The magnetization curve of the spin-(½, ½, 1) Heisenberg strip of corner-sharing triangles with pendant spins

Each cell n ∈ ℤ has spins aₙ, bₙ and cₙ of lengths ½, ½ and 1 (ħ = 1), and

H = H₀ − h Sᶻ_total, with H₀ = Σₙ [aₙ·bₙ + bₙ·aₙ₊₁ + 0.5 (aₙ·aₙ₊₁ + bₙ·cₙ)].

Bound M, the ground state's Sᶻ per cell, for h ≥ 0.

Bounds on energies, M and h are rounded outwards (lower ones down, upper ones up). Widths come from the printed bounds.

Let e(h) be the ground-state energy per cell. At h = 1, the translates of

K = 0.7 a₂·b₂ + 0.3 a₃·b₃ + 0.35 b₁·a₂ + 0.65 b₂·a₃ + 0.5 a₂·a₃ + 0.05 b₁·c₁ + 0.45 b₂·c₂ − 0.55 aᶻ₂ − 0.45 aᶻ₃ − 0.2 bᶻ₁ − 0.65 bᶻ₂ − 0.15 bᶻ₃ − 0.15 cᶻ₁ − 0.85 cᶻ₂

add up to H. The lowest sectors of K begin at −1.851 for total Sᶻ = ½ (66 states), −2.018 for 3/2 (47), −2.0255 for 5/2 (23) and −1.955 for 7/2 (7). So e(1) ≥ −2.026.

Below, L ≤ e comes in the same way from clusters of up to ten spins, with optimized weights. These are separate certificates, which are not printed, and L(1) = −2.0129 improves on the bound from K. A matrix-product state with ⟨H₀⟩ ≤ ε and magnetization m (both rounded safely) gives e ≤ U = ε − hm, rounded up. Reversing all spins shows that M ≥ 0 for h > 0. A ground state at h is a trial state at h′, so (h′ − h)M ≤ U(h) − L(h′), and the best h′ on each side gives the last column. A cluster certificate proves M = 2 for h > 2.319.

h | ε | m | U | L | proved M
0 | −1.0098 | 1 | −1.0098 | −1.0163 | within ±1.01
0.2 | −1.0098 | 1 | −1.2098 | −1.2123 | 0.967 to 1.004
0.4 | −1.0098 | 1 | −1.4098 | −1.4117 | 0.987 to 1.005
0.6 | −1.0098 | 1 | −1.6098 | −1.6116 | 0.993 to 1.008
0.8 | −1.0098 | 1 | −1.8098 | −1.8117 | 0.995 to 1.016
1 | −1.0098 | 1 | −2.0098 | −2.0129 | 0.996 to 1.066
1.2 | −0.932 | 1.0652 | −2.2102 | −2.223 | 0.99 to 1.25
1.4 | −0.7233 | 1.2288 | −2.4436 | −2.46 | 1.10 to 1.36
1.6 | −0.5964 | 1.3135 | −2.698 | −2.716 | 1.19 to 1.43
1.8 | −0.4621 | 1.3925 | −2.9686 | −2.986 | 1.27 to 1.50
2 | −0.2982 | 1.4787 | −3.2556 | −3.27 | 1.34 to 1.56
2.2 | −0.0532 | 1.5943 | −3.5606 | −3.5661 | 1.45 to 1.83
2.4 | 0.875 | 2 | −3.925 | −3.925 | 2

The trial energy −1.0098 − h exceeds L(0) by at most 0.0065 and L(1) by at most 0.0031, so 1 − 0.0065/h ≤ M ≤ 1 + 0.0031/(1 − h) in between. For 0.25 ≤ h ≤ 0.75, this keeps M within 0.974 to 1.013, where 1 is 1/2 of saturation. The trial state at h = 0 has, averaged over n, ⟨aᶻₙ⟩ = 0.344, ⟨bᶻₙ⟩ = −0.289, ⟨cᶻₙ⟩ = 0.945, ⟨aₙ·bₙ⟩ = −0.400, ⟨bₙ·aₙ₊₁⟩ = −0.400, ⟨aₙ·aₙ₊₁⟩ = 0.182 and ⟨bₙ·cₙ⟩ = −0.601.

At h = 0.6, the rows 0.2 and 1 give (−1.2123 + 1.6098)/0.4 ≤ M ≤ (−1.6098 + 2.0129)/0.4. That interval depends on the cluster (a run of sites in the order a₁, b₁, c₁, a₂, …) as follows. The row b₁…b₃ beats the −2.026 of K on the same cluster, because K has simple weights in place of the optimal ones.

best of up to three clusters of each length, by the sum of both L | L(0.2) | L(1) | M(0.6) | width, as a part of saturation | time
a₁…a₂ | −1.271 | −2.173 | 0.84 to 1.41 | 29% | 0.03 s
a₁…b₂ | −1.227 | −2.03 | 0.957 to 1.051 | 4.7% | 0.07 s
a₁…c₂ | −1.225 | −2.028 | 0.962 to 1.046 | 4.2% | 0.1 s
b₁…b₃ | −1.221 | −2.019 | 0.972 to 1.023 | 2.6% | 0.4 s
a₁…b₃ | −1.2149 | −2.0149 | 0.987 to 1.013 | 1.3% | 0.5 s
a₁…c₃ | −1.2148 | −2.0146 | 0.987 to 1.012 | 1.3% | 1 s
first table (up to 10 spins) | −1.2123 | −2.0129 | 0.993 to 1.008 | 0.75% | 3 s

The rounded table can't prove an exactly flat plateau, but it limits how wide one can be. A state of magnetization M has ⟨H₀⟩ ≥ L + hM for every row of the first table. To be a ground state it must lie at or below every trial energy, which is possible only between the fields listed here for chosen values of M.

M | ⟨H₀⟩ ≥ | lowest h | highest h
0 | −1.0163 | 0 | (−1.0098 + 1.0163)/1 ≤ 0.01
1 | −1.0116 | 0 | (−0.932 + 1.0116)/(1.0652 − 1) ≤ 1.23